Bound states of a waveguide link with two leads

· A · · · ·
B C · · · ↑
· D E F G H
I J · · · ↓
· K L · · ·

A to L are unit squares. Each arrow continues its row or column to infinity. With hard walls, bound the eigenvalues λₙ of −∇² below the continuum.

Bounds are rounded outwards (lower ones down, upper ones up). Gaps and binding energies come from the printed numbers.

The leads are 1 wide, so the continuum's edge is π² = 9.869604. Cutting off the leads and separating these pieces, with Neumann conditions on all sides that aren't entirely wall, can only lower any level that lies below the edge:

piece | size | hard on | levels/π²
A | 1×1 | left, right, top | too high: 1 + (1/2)² = 5/4
B, I | 1×1 | left, bottom, top | too high: (1/2)² + 1 = 5/4
CDJK | 1×4 | bottom | 0 + (1/8)² = 1/64; 0 + (3/8)² = 9/64; 0 + (5/8)² = 25/64; 0 + (7/8)² = 49/64; too high: 1 + (1/8)² = 65/64
EFG | 3×1 | bottom, top | too high: 0 + 1 = 1
H | 1×1 | right | (1/2)² + 0 = 1/4; too high: (1/2)² + 1 = 5/4
L | 1×1 | right, bottom, top | too high: (1/2)² + 1 = 5/4

With five values below 1, at most five levels lie there. Hard walls around DEFGH give 26/25, too high to show binding.

Cut each lead off. A hard wall at the cut raises the levels. A Robin wall with the coefficient κ = √(t − ε), where t is that lead's threshold, can only lower any level that lies below the energy ε. With ε at the edge, finite elements (Lehmann–Goerisch from below, Ritz from above) bracket the count:

lead kept, in widths | Robin levels ≥ | hard levels ≤ | count | time
0 | 6.158, 6.924, 8.092, 9.658, 10.89 | 6.925, 8.094, 9.649, 10.55 | 3 to 4 | 0.4 s
1/2 | 6.923, 7.571, 8.092, 9.658, 10.87 | 6.925, 8.094, 8.503, 9.667, 10.99 | 4 | 0.5 s
3/2 | 6.923, 7.912, 8.092, 9.659, 10.44 | 6.925, 7.967, 8.094, 9.662, 10.91 | 4 | 0.5 s

Putting ε at each level gives the lower bounds below, and trial tails that decay at the rate κ give the upper ones. Binding is the edge minus the upper bound.

n | κ | lower | upper | binding/edge | gap/binding
1 | 1.715 | 6.92407 | 6.92444 | 29.8% | 0.013%
2 | 1.389 | 7.93879 | 7.93899 | 19.6% | 0.010%
3 | 1.332 | 8.09284 | 8.09310 | 18.0% | 0.015%
4 | 0.457 | 9.66025 | 9.66059 | 2.12% | 0.16%

So exactly four levels lie below the edge. The maps give the trial probabilities in percent (uncertified), with the sign of ψ, or ± where both signs matter.

n = 1, with under 1% in the leads:
 ·  1  ·  ·  ·  ·
 3 18  ·  ·  ·  ·
 · 36  7 <1 <1 <1
 4 26  ·  ·  ·  ·
 ·  5 <1  ·  ·  ·

n = 2, with 22% in the leads:
  ·  <1   ·   ·   ·   ·
 <1  <1   ·   ·   ·   ·
  ·  <1  <1  +1 +17 +60
 <1  <1   ·   ·   ·   ·
  ·  <1  <1   ·   ·   ·

n = 3, with under 1% in the leads:
  ·  +4   ·   ·   ·   ·
 +7 +32   ·   ·   ·   ·
  ·  ±5  +1  <1  <1  <1
 −6 −28   ·   ·   ·   ·
  · −15  −2   ·   ·   ·

n = 4, with under 1% in the leads:
  ·  −6   ·   ·   ·   ·
 −6 −19   ·   ·   ·   ·
  · +20 +18  +5  +1  <1
 <1  ±5   ·   ·   ·   ·
  · −15  −5   ·   ·   ·